Counting the bound states of a well between two plateaus

(a) A particle on the line has H = −d²/dx² + V with V = (1/4) tanh⁴x + 8 tanh²x + 9 tanh x (ħ²/2m = 1). How many levels E₀ < E₁ < … lie below the continuum? Also enclose the highest of them.
(b) As in (a), with V = (1/4) tanh⁴x + 12 tanh²x + 9 tanh x.

Bounds are rounded outwards (lower ones down, upper ones up). Gaps and percentages come from the rounded numbers as printed.

(a) Put t = tanh x ∈ (−1, 1), so that t′ = 1 − t² and V = t⁴/4 + 8t² + 9t, which tends to −3/4 on the left and 69/4 on the right. The continuum starts at −3/4, which is also the min–max value of any level that doesn't exist.

The Rosen–Morse potential V₀ = 6t² + 2t has levels eₙ = 6 − (2 − n)² − 1/(2 − n)² while 2 − n > 1, and a continuum from 4. Since
  V − V₀ + 19/4 = t⁴/4 + 2t² + 7t + 19/4 = (t + 1)[(t + 1)[(1/4)(t − 1)² + 5/2] + 2] ≥ 0
min–max gives E₁ ≥ 4 − 19/4 = −3/4. So there is at most one level.

Take ψ = φ = e^(−9x/5) (sech x)^(12/5), so that ψ′/φ = −12t/5 − 9/5. Averaging over the normalized φ², (n + 24/5)⟨tⁿ⁺¹⟩ = n⟨tⁿ⁻¹⟩ − (18/5)⟨tⁿ⟩, so ⟨t⟩ = −3/4, ⟨t²⟩ = 37/58 and ⟨t⁴⟩ = 248/493. Then
  kinetic = ⟨144t²/25 + 216t/25 + 81/25⟩ = 2664/725 − 162/25 + 81/25 = 63/145
  potential = ⟨t⁴/4 + 8t² + 9t⟩ = 62/493 + 148/29 − 27/4 = −2999/1972
and E₀ ≤ 63/145 − 2999/1972 = −10711/9860 < −1.0863. That is below −3/4, so the count is exactly one.

For real W(x), integrating ‖ψ′ + Wψ‖² by parts gives H = A†A + U, with A = d/dx + W and U = V + W′ − W². As A†A ≥ 0, E₀ ≥ inf U, and a number lies under U if the difference can be written with no negative term. With W = bt + a, U = t⁴/4 + (−b² − b + 8)t² + (9 − 2ab)t + b − a², and inf U is largest near a = 1.85 and b = 2.43. For W = 97t/40 + 37/20,
  W′ = 97/40 − 97t²/40 and W² = 9409t²/1600 + 3589t/400 + 1369/400
  U = t⁴/4 − 489t²/1600 + 11t/400 − 399/400
  U + 696/625 = t⁴/4 − 489t²/1600 + 11t/400 + 1161/10000 = (t + 4/5)²[(1/4)(t − 4/5)² + 23/1600] + (9/2000)(t + 1) ≥ 0
so E₀ ≥ −696/625 = −1.1136.

So −1.1136 ≤ E₀ ≤ −1.0863, a gap of 8.1% of its binding energy (0.338). Numerically (uncertified) E₀ ≈ −1.08807. On the same scale the lower bound misses it by 7.6%, and the upper by 0.52%.

(b) Put t = tanh x ∈ (−1, 1), so that t′ = 1 − t² and V = t⁴/4 + 12t² + 9t, which tends to 13/4 on the left and 85/4 on the right. The continuum starts at 13/4, which is also the min–max value of any level that doesn't exist.

The Rosen–Morse potential V₀ = 12t² + 8t has levels eₙ = 12 − (3 − n)² − 16/(3 − n)² while 3 − n > 2, and a continuum from 4. Since
  V − V₀ + 3/4 = t⁴/4 + t + 3/4 = (t + 1)²[(1/4)(t − 1)² + 1/2] ≥ 0
min–max gives E₁ ≥ 4 − 3/4 = 13/4. So there is at most one level.

Take ψ = φ = e^(−3x/2) sech³x, so that ψ′/φ = −3t − 3/2. Averaging over the normalized φ², (n + 6)⟨tⁿ⁺¹⟩ = n⟨tⁿ⁻¹⟩ − 3⟨tⁿ⟩, so ⟨t⟩ = −1/2, ⟨t²⟩ = 5/14 and ⟨t⁴⟩ = 23/112. Then
  kinetic = ⟨9t² + 9t + 9/4⟩ = 45/14 − 9/2 + 9/4 = 27/28
  potential = ⟨t⁴/4 + 12t² + 9t⟩ = 23/448 + 30/7 − 9/2 = −73/448
and E₀ ≤ 27/28 − 73/448 = 359/448 < 0.8014. That is below 13/4, so the count is exactly one.

With W = at², U = (1/4 − a²)t⁴ − 2at³ + 12t² + (2a + 9)t, and inf U is largest near a = −1.96. For W = −2t²,
  W′ = 4t³ − 4t and W² = 4t⁴
  U = −15t⁴/4 + 4t³ + 12t² + 5t
  U + 3/4 = −15t⁴/4 + 4t³ + 12t² + 5t + 3/4 = (t + 1)[(t + 1/5)²(33/4 − 15t/4) + (t + 11/20)² + 47/400] ≥ 0
so E₀ ≥ −3/4 = −0.75.

So −0.7500 ≤ E₀ ≤ 0.8014, a gap of 63% of its binding energy (2.45). Numerically (uncertified) E₀ ≈ 0.80020. On the same scale the lower bound misses it by 63%, and the upper by 0.049%.